26 spin-polarized electrons on Haldane's sphere at 2l = 50 with V₃ repulsion

N = 26 spin-polarized electrons share the 51 orbitals of one Landau level on a sphere, a finite shell with l = 25. That is the value 2l = 2 N − 2 of the composite-fermion liquid ν = 1/2 state. With n_m the number of pairs of angular momentum 2l − m (m odd), and Haldane's pseudopotentials V_m as coefficients,
H = n₃.
Bound the ground-state energy E.

Bounds are rounded outwards (lower ones down, upper ones up), and the certificate's constant down. Gaps come from the printed numbers.

The 25 numbers n_m ≥ 0 sum to 325. Spread evenly over the pair states they give 24.22, the mean energy of all 2.5×10¹⁴ states. The occupations 110000000001111111111111110000000000000011111111100 of the L_z orbitals give E ≤ 16.51. An unrestricted determinant (0.6 s) gives E ≤ 16.22. Gaps to the best upper bound are given as shares of the 8.00 gained below that mean.

Minimizing ⟨H⟩ over mean n_m, under conditions that every state obeys, bounds E from below. The rank-k density multipole has the square G_k = 26 + 2 Σ R_k(m) n_m ≥ 0, where the 6j symbol in R_k(m) = 51(−1)^m{25 25 50−m; 25 25 k} makes it a polynomial in x = (50 − m)(51 − m)/1300 − 1: R₁ = x, R₂ = (3900 x² + 3 x − 1300)/2597. The 25 holes form h_m = n_m − (1/51) w_m ≥ 0 pairs in a channel of w_m states, so n₁ ≥ 33/17, n₃ ≥ 95/51, n₅ ≥ 91/51 and so on.
The G_k with k ≤ 50 leave the bound at the trivial 0.
Each row gives the bound, and the multipole that its minimum violates most, both from unrounded n_m.
conditions | E ≥ | gap | worst multipole | time
G_k, k ≤ 50 | 0.00 | 203% | all ≥ 0 | 6 s
all G_k, holes | 1.86 | 180% | all ≥ 0 | 7 s

A rounded certificate for the full linear program subtracts
h₃
from H, leaving the constant 1.86274 and pair energies ≥ 0.00000. So E ≥ 0 + 1.86274 ≥ 1.86. The best trial state's excess of 14.36 over that sits, by unrounded values, in h₃ (100%).

For cubic O, O†O + OO† has no three-body part, so it constrains the n_m too. Its positivity for O = a†a†a† (T1: 71 blocks up to 9×9, 0.4 s) gives 6.43 (gap 122%). Adding O = a†a†a (T2: 75 blocks up to 25×25, 1 s) gives 10.73 (gap 69%). In all, 10.73 ≤ E ≤ 16.22, with the lower bound from the run with T2, whose own certificate isn't printed.

The mean n_m for m ≤ 19 at each optimum, and the structure factor from all the unrounded n_m (uncertified):
m | x | spread evenly | linear program | + T1, T2 | best trial
1 | 0.88 | 25.24 | 24.09 | 22.61 | 23.91
3 | 0.74 | 24.22 | 1.86 | 10.73 | 16.22
5 | 0.59 | 23.20 | 50.72 | 33.71 | 22.31
7 | 0.46 | 22.18 | 6.60 | 18.58 | 23.58
9 | 0.32 | 21.16 | 37.00 | 30.13 | 26.23
11 | 0.20 | 20.14 | 16.53 | 23.41 | 24.59
13 | 0.08 | 19.12 | 1.47 | 14.66 | 20.60
15 | −0.03 | 18.10 | 27.32 | 18.10 | 18.01
17 | −0.14 | 17.08 | 24.53 | 18.42 | 15.57
19 | −0.24 | 16.06 | 12.96 | 12.67 | 13.04
G_k/26 for k = 1, …, 12, linear program: 0, 0, 0, 1.01, 0.13, 1.37, 1.76, 0, 0, 0, 0, 0.
+ T1, T2: 0.01, 0.04, 0.12, 0.27, 1.33, 1.02, 0.58, 0.44, 0.33, 0.26, 0.27, 0.36.
Best trial: 0.05, 0.10, 0.34, 0.25, 1.78, 0.34, 0.37, 0.38, 0.40, 0.43, 0.46, 0.51.

Adding ⟨H⟩ ≤ 16.22 and extremizing each quantity proves that every ground state has 17.65 ≤ ⟨n₁⟩ ≤ 28.86, 0.80 ≤ ⟨G₅⟩ ≤ 62.17 and G₁ ≤ 37.8. As L(L + 1) = 650 G₁, its angular momentum is L ≤ 156, out of a possible 325.